Power iteration with two-sided bounds for hard-core bosons on a graph of five sites and five bonds

The bonds ⟨ij⟩ are 1–2, 1–3, 2–3, 3–4, 4–5. N bosons, at most one to a site, have H = Σ [V nᵢnⱼ − t(bᵢ†bⱼ + bⱼ†bᵢ)]. Enclose the lowest eigenvalue E₀ for
  (a) N = 2; t = 1; V = −1
  (b) N = 2; t = 1 on 3–4 and 2 elsewhere; V = 6 on 3–4, 3 on 4–5 and −2 elsewhere
  (c) N = 2; t = 3; V = −4

Bounds are rounded outwards (lower ones down, upper ones up). Percentages come from the rounded numbers as printed.

(a) No off-diagonal element is positive, so by Perron–Frobenius some ground state is nonnegative and has every symmetry. Up to the site permutation (1 2), the amplitudes (with their weights) are ψ₁ on 11000 (1), ψ₂ on 10100 (2), ψ₃ on 10010 (2), ψ₄ on 10001 (2), ψ₅ on 00110 (1), ψ₆ on 00101 (1), ψ₇ on 00011 (1). The weight w counts the configurations that share an amplitude. H is symmetric for the squared norm Σ wψ², and ⟨H⟩ = Σ wψ(Hψ)/Σ wψ². On the amplitudes, H acts as
  (Hψ)₁ = −ψ₁ − 2ψ₂
  (Hψ)₂ = −ψ₁ − 2ψ₂ − ψ₃
  (Hψ)₃ = −ψ₂ − ψ₃ − ψ₄ − ψ₅
  (Hψ)₄ = −ψ₃ − ψ₄ − ψ₆
  (Hψ)₅ = −2ψ₃ − ψ₅ − ψ₆
  (Hψ)₆ = −2ψ₄ − ψ₅ − ψ₇
  (Hψ)₇ = −ψ₆ − ψ₇

For any positive ψ, E₀ lies between the least and the greatest ratio Hψ/ψ (Collatz–Wielandt), taken entry by entry. A well-chosen constant minus H amplifies the ground state. Apply 1 − H repeatedly, removing common factors. Each row gives valid bounds, rounded outwards, with the first entry that sets each, and the best are kept:
ψ | Hψ | least ratio | greatest ratio
(1, 1, 1, 1, 1, 1, 1) | (−3, −4, −4, −3, −4, −4, −2) | −4.0000 (ψ₂) | −2.0000 (ψ₇)
(4, 5, 5, 4, 5, 5, 3) | (−14, −19, −19, −14, −20, −16, −8) | −4.0000 (ψ₅) | −2.6666 (ψ₇)
(18, 24, 24, 18, 25, 21, 11) | (−66, −90, −91, −63, −94, −72, −32) | −3.7917 (ψ₃) | −2.9090 (ψ₇)
(84, 114, 115, 81, 119, 93, 43) | (−312, −427, −429, −289, −442, −324, −136) | −3.7457 (ψ₂) | −3.1627 (ψ₇)
(396, 541, 544, 370, 561, 417, 179) | (−1478, −2022, −2016, −1331, −2066, −1480, −596) | −3.7376 (ψ₂) | −3.3296 (ψ₇)
The last ψ has ⟨H⟩ = −7834310/2128501 ≤ −3.6806.

Hence −3.7376 ≤ E₀ ≤ −3.6806, a gap of 2.1% of the trial energy's depth below the best unsymmetrized configuration (at −1). Numerically (uncertified) E₀ ≈ −3.6854, so the lower bound has 92% of the slack.

(b) Now
  (Hψ)₁ = −2ψ₁ − 4ψ₂
  (Hψ)₂ = −2ψ₁ − 4ψ₂ − ψ₃
  (Hψ)₃ = −ψ₂ − 2ψ₃ − 2ψ₄ − 2ψ₅
  (Hψ)₄ = −2ψ₃ − 2ψ₄ − 2ψ₆
  (Hψ)₅ = −4ψ₃ + 6ψ₅ − 2ψ₆
  (Hψ)₆ = −4ψ₄ − 2ψ₅ − ψ₇
  (Hψ)₇ = −ψ₆ + 3ψ₇

Apply 4 − H repeatedly:
ψ | Hψ | least ratio | greatest ratio
(1, 1, 1, 1, 1, 1, 1) | (−6, −7, −7, −6, 0, −7, 2) | −7.0000 (ψ₂) | 2.0000 (ψ₇)
(10, 11, 11, 10, 4, 11, 2) | (−64, −75, −61, −64, −42, −50, −5) | −10.5000 (ψ₅) | −2.5000 (ψ₇)
(104, 119, 105, 104, 58, 94, 13) | (−684, −789, −653, −606, −260, −545, −55) | −6.6303 (ψ₂) | −4.2307 (ψ₇)
The last ψ has ⟨H⟩ = (−71136 − 187782 − 137130 − 126048 − 15080 − 51230 − 715)/(10816 + 28322 + 22050 + 21632 + 3364 + 8836 + 169) ≤ −6.1889.

Hence −6.6303 ≤ E₀ ≤ −6.1889, a gap of 11% of the trial energy's depth below the best unsymmetrized configuration (at −2). Numerically E₀ ≈ −6.3409, so the lower bound has 66% of the slack.

(c) Now
  (Hψ)₁ = −4ψ₁ − 6ψ₂
  (Hψ)₂ = −3ψ₁ − 7ψ₂ − 3ψ₃
  (Hψ)₃ = −3ψ₂ − 3ψ₃ − 3ψ₄ − 3ψ₅
  (Hψ)₄ = −3ψ₃ − 3ψ₄ − 3ψ₆
  (Hψ)₅ = −6ψ₃ − 4ψ₅ − 3ψ₆
  (Hψ)₆ = −6ψ₄ − 3ψ₅ − 3ψ₇
  (Hψ)₇ = −3ψ₆ − 4ψ₇

Apply −2 − H repeatedly:
ψ | Hψ | least ratio | greatest ratio
(1, 1, 1, 1, 1, 1, 1) | (−10, −13, −12, −9, −13, −12, −7) | −13.0000 (ψ₂) | −7.0000 (ψ₇)
(8, 11, 10, 7, 11, 10, 5) | (−98, −131, −117, −81, −134, −90, −50) | −12.2500 (ψ₁) | −9.0000 (ψ₆)
(82, 109, 97, 67, 112, 70, 40) | (−982, −1300, −1155, −702, −1240, −858, −370) | −12.2572 (ψ₆) | −9.2500 (ψ₇)
The last ψ has ⟨H⟩ = (−80524 − 283400 − 224070 − 94068 − 138880 − 60060 − 14800)/(6724 + 23762 + 18818 + 8978 + 12544 + 4900 + 1600) ≤ −11.5847.

Hence −12.25 ≤ E₀ ≤ −11.5847, a gap of 8.8% of the trial energy's depth below the best unsymmetrized configuration (at −4). Numerically E₀ ≈ −11.6555, so the lower bound has 89% of the slack.